Weighted Anderson clusters for a spin-(½, ½, ½, 2, ½) Heisenberg strip with five sites, two triangles and one pendant spin per cell

Each cell n ∈ ℤ has spins aₙ, bₙ, cₙ, dₙ and fₙ of lengths ½, ½, ½, 2 and ½ (ħ = 1), and

H = Σₙ [aₙ·bₙ + aₙ·cₙ + bₙ·cₙ + bₙ·dₙ + cₙ·dₙ + dₙ·fₙ + dₙ·aₙ₊₁].

Bound the ground-state energy per cell, e, by sharing each coupling among its copies in a finite cluster, equally and then optimally.

Gaps come from the printed, rounded bounds.

If the translates of K add up to H, then e is at least K's lowest level. All bounds are verified and rounded outwards. On the consecutive sites d₁, f₁, a₂, b₂, c₂, d₂ (written d₁…d₂), equal shares give

K = a₂·b₂ + a₂·c₂ + b₂·c₂ + b₂·d₂ + c₂·d₂ + d₁·f₁ + d₁·a₂.

The lowest sectors of K begin at −6.126 for total spin 0 (6 multiplets), −6.031 for 1 (14), −5.808 for 2 (16) and −4.467 for 3 (15). The lowest is a root of 64λ³ + 272λ² − 1156λ − 2577. So e ≥ −6.126.

On c₁…d₂, equal shares give

K = a₂·b₂ + a₂·c₂ + b₂·c₂ + b₂·d₂ + (1/2) (c₁·d₁ + c₂·d₂) + d₁·f₁ + d₁·a₂.

The lowest sectors of K begin at −6.0873 for total spin ½ (20 multiplets), −5.901 for 3/2 (30), −5.241 for 5/2 (31) and −4.151 for 7/2 (26). So e ≥ −6.088.

The lowest multiplet has ⟨c₁·d₁⟩ = −1.49 and ⟨c₂·d₂⟩ = −1.44. To first order, moving part of a positive coupling to a copy with a higher mean raises the level. Optimizing and rounding gives

K = a₂·b₂ + a₂·c₂ + b₂·c₂ + b₂·d₂ + (1/6) c₁·d₁ + (5/6) c₂·d₂ + d₁·f₁ + d₁·a₂.

The lowest sectors of K begin at −6.076 for total spin ½, −5.891 for 3/2, −5.471 for 5/2 and −4.215 for 7/2. So e ≥ −6.076.

Matrix-product states of bond dimension χ give e ≤ −5.437 (χ = 2), −5.883 (χ = 4), −5.932 (χ = 8) and −5.933 (χ = 16 to 48). For 10 of the 24 clusters tried, picked by their results, the table has the lower bound with equal shares, that level's total spin, and the bound with optimized shares. A gap is the distance to −5.933 as a fraction of |e| ≈ 5.933.

cluster | spins | states | equal shares | total spin | gap | optimized | gap | time
d₁…d₂ | 6 | 400 | −6.126 | 0 | 3.3% | −6.126 | 3.3% | 0.01 s
d₁…f₂ | 7 | 800 | −6.067 | ½ | 2.3% | −6.066 | 2.2% | 0.02 s
a₁…c₂ | 8 | 640 | −6.364 | ½ | 7.3% | −5.995 | 1.0% | 0.03 s
f₁…b₃ | 8 | 640 | −6.081 | degenerate | 2.5% | −6.078 | 2.4% | 0.03 s
b₁…d₂ | 8 | 1600 | −6.005 | 1 | 1.2% | −5.994 | 1.0% | 0.04 s
c₁…f₂ | 8 | 1600 | −6.088 | 0 | 2.6% | −6.066 | 2.2% | 0.07 s
d₁…a₃ | 8 | 1600 | −6.020 | 1 | 1.5% | −5.990 | 0.96% | 0.06 s
d₁…b₃ | 9 | 3200 | −6.037 | ½ | 1.8% | −5.990 | 0.96% | 0.07 s
d₁…c₃ | 10 | 6400 | −6.319 | 1 | 6.5% | −5.989 | 0.94% | 0.2 s
a₁…a₃ | 11 | 12800 | −6.055 | ½ | 2.1% | −5.962 | 0.49% | 0.4 s

So −5.962 ≤ e ≤ −5.933. The lower bound comes from the row a₁…a₃, whose shares are listed below. The cluster f₁…b₃, which cuts d₁·f₁, d₁·a₂ on the left and a₃·c₃, b₃·c₃, b₃·d₃ on the right, leaves an optimized gap of 0.145, which is 2.5 times the 0.057 of d₁…a₃, which cuts b₁·d₁, c₁·d₁ on the left and a₃·b₃, a₃·c₃ on the right. On d₁…a₃ optimizing gains 0.030. With the rest kept equal, reweighting dₙ·fₙ alone recovers 13% of the unrounded gain; dₙ·aₙ₊₁ alone, 93% (separate gains need not add up).

On a₁…a₃, the rounded shares below, listed from left to right, prove e ≥ −5.962. At the optimum, some state of the lowest level gives all copies of a term one mean. The means are uncertified.

term | copies' means at equal shares | new shares | common mean at the optimum | trial state
aₙ·bₙ | −0.37, −0.19 | 0.21, 0.79 | −0.215 | −0.187
aₙ·cₙ | −0.37, −0.19 | 0.21, 0.79 | −0.215 | −0.187
bₙ·cₙ | 0.25, 0.25 | 0.5, 0.5 | 0.250 | 0.250
bₙ·dₙ | −1.36, −1.46 | 0.5, 0.5 | −1.447 | −1.457
cₙ·dₙ | −1.36, −1.46 | 0.5, 0.5 | −1.447 | −1.457
dₙ·fₙ | −1.48, −1.50 | 0.75, 0.25 | −1.490 | −1.494
dₙ·aₙ₊₁ | −1.39, −1.50 | 0.93, 0.07 | −1.397 | −1.402

With coupling J on dₙ·aₙ₊₁, the cluster c₁…d₂ has these rounded best shares. The upper bounds use χ ≤ 16.

J | equal-share bound | shares of cₙ·dₙ | e ≥ | e ≤
0.25 | −5.101 | 0.1, 0.9 | −5.053 | −4.955
0.5 | −5.409 | 0.1, 0.9 | −5.381 | −5.257
1.5 | −6.801 | 0.25, 0.75 | −6.795 | −6.646
2 | −7.529 | 0.25, 0.75 | −7.526 | −7.374